Random pinning in a harmonic rectangular lattice: the zero-point energy

Atoms of mass 1 on the infinite rectangular lattice have one displacement x each. A site has 2 horizontal bonds and 2 vertical bonds. A bond costs ½K(x_i − x_j)², with K = 4 (horizontal) and 1 (vertical), and each site has a tether 2x². Independently, with probability 2/3, each tether has its stiffness multiplied by 16.
Bound the quantum ground-state energy per atom, e, with ħ = 1.

Bounds and ranges, including those in percent, are rounded outwards (lower ends down, upper ends up). Gaps and other percentages come from the printed bounds.

Let ξ = 1 or 16 be the factor on a tether's stiffness, so that ξ_k = ⟨ξᵏ⟩ = 11, 171, 2731, 43691. With D the force-constant matrix in mass-weighted coordinates, e = ½ tr √D per atom. This is 1.825697 to 1.825698 if every ξ = 1, and 4.297813 to 4.297814 if every ξ = 16. It is jointly concave in the ξ's and, as a trace norm, jointly convex in their square roots. By Jensen's inequality, the uniform crystal with ξ = 11 gives e ≤ 3.669, and that with ξ = 9 = ⟨√ξ⟩² gives e ≥ 3.384. Raising one ξ lowers D^(−1/2), and with it the slope of e in any other, so e is also concave in the probability. Two pure domains thus give e ≥ 1/3 × 1.825697 + 2/3 × 4.297813 ≥ 3.473.

At most μ₀ = 1 mode per atom can have ω > 0. The moments μ_k = tr Dᵏ per atom are sums over closed walks on the atoms. Staying has the weight (10 + 4ξ)/m, and stepping along a bond −K/m. Using one tether j times brings a factor ξ_j:
μ₁ = 10 + 4ξ₁ = 54
μ₂ = 134 + 80ξ₁ + 16ξ₂ = 3750
μ₃ = 2020 + 1608ξ₁ + 480ξ₂ + 64ξ₃ = 276572
μ₄ = 32326 + 32320ξ₁ + 11776ξ₂ + 1088ξ₁² + 2560ξ₃ + 256ξ₄ = 20709446

Now 2e sums ω over the modes, and μ_k sums ω²ᵏ. By Hölder's inequality, e ≤ ½√(μ₀μ₁) ≤ 3.6743 and e ≥ ½√(μ₁³/μ₂) ≥ 3.2399. Polynomials that are nonnegative for ω ≥ 0 and have no odd power beyond ω, summed over the modes, do better:
(ω − 4)²(ω − 9)²(ω² + 26ω + 205) = ω⁶ − 230ω⁴ + 26365ω² − 158184ω + 265680 ≥ 0, so 316368e ≤ 265680μ₀ + 26365μ₁ − 230μ₂ + μ₃, or e ≤ 3.4880.
ω(ω − 5)²(ω − 9)²(241ω³ + 6748ω² + 66901ω + 246960) = 241ω⁸ − 53117ω⁶ + 4204351ω⁴ − 175695075ω² + 500094000ω ≥ 0, so 1000188000e ≥ 175695075μ₁ − 4204351μ₂ + 53117μ₃ − 241μ₄, or e ≥ 3.4202.

Such polynomials with n double roots need the moments up to μ_2n, and the best roots are Gauss nodes. The moments are exact, from an expansion in the fluctuations of ξ with the listed number of terms.
n | μ_2n/μ_(2n−1) | terms | e ≥ | e ≤ | gap/upper bound | seconds from n − 1 to n
2 | 74.9 | 22 | 3.444 | 3.485 | 1.2% | 0.001
3 | 75.7 | 70 | 3.4746 | 3.4810 | 0.18% | 0.001
4 | 76.2 | 210 | 3.47841 | 3.48003 | 0.047% | 0.002
5 | 76.7 | 610 | 3.47964 | 3.47996 | 0.0092% | 0.003
6 | 77.2 | 1732 | 3.479838 | 3.479926 | 0.0025% | 0.006
8 | 78.0 | 13370 | 3.479917 | 3.479923 | 0.00017% | 0.04
In all, 3.479917 ≤ e ≤ 3.479923.

The random mixture lies 0.176% to 0.178% above two pure domains. At other probabilities, with n = 12:
probability | μ₁ | μ₂ | e ≥ | e ≤ | excess over domains
0.1 | 20 | 758 | 2.075560 | 2.075562 | 0.127% to 0.129%
0.25 | 29 | 1550 | 2.449151 | 2.449152 | 0.221% to 0.223%
0.5 | 44 | 2870 | 3.068790 | 3.068791 | 0.229% to 0.230%
0.75 | 59 | 4190 | 3.684929 | 3.684930 | 0.139% to 0.140%
0.9 | 68 | 4982 | 4.053036 | 4.053037 | 0.060% to 0.061%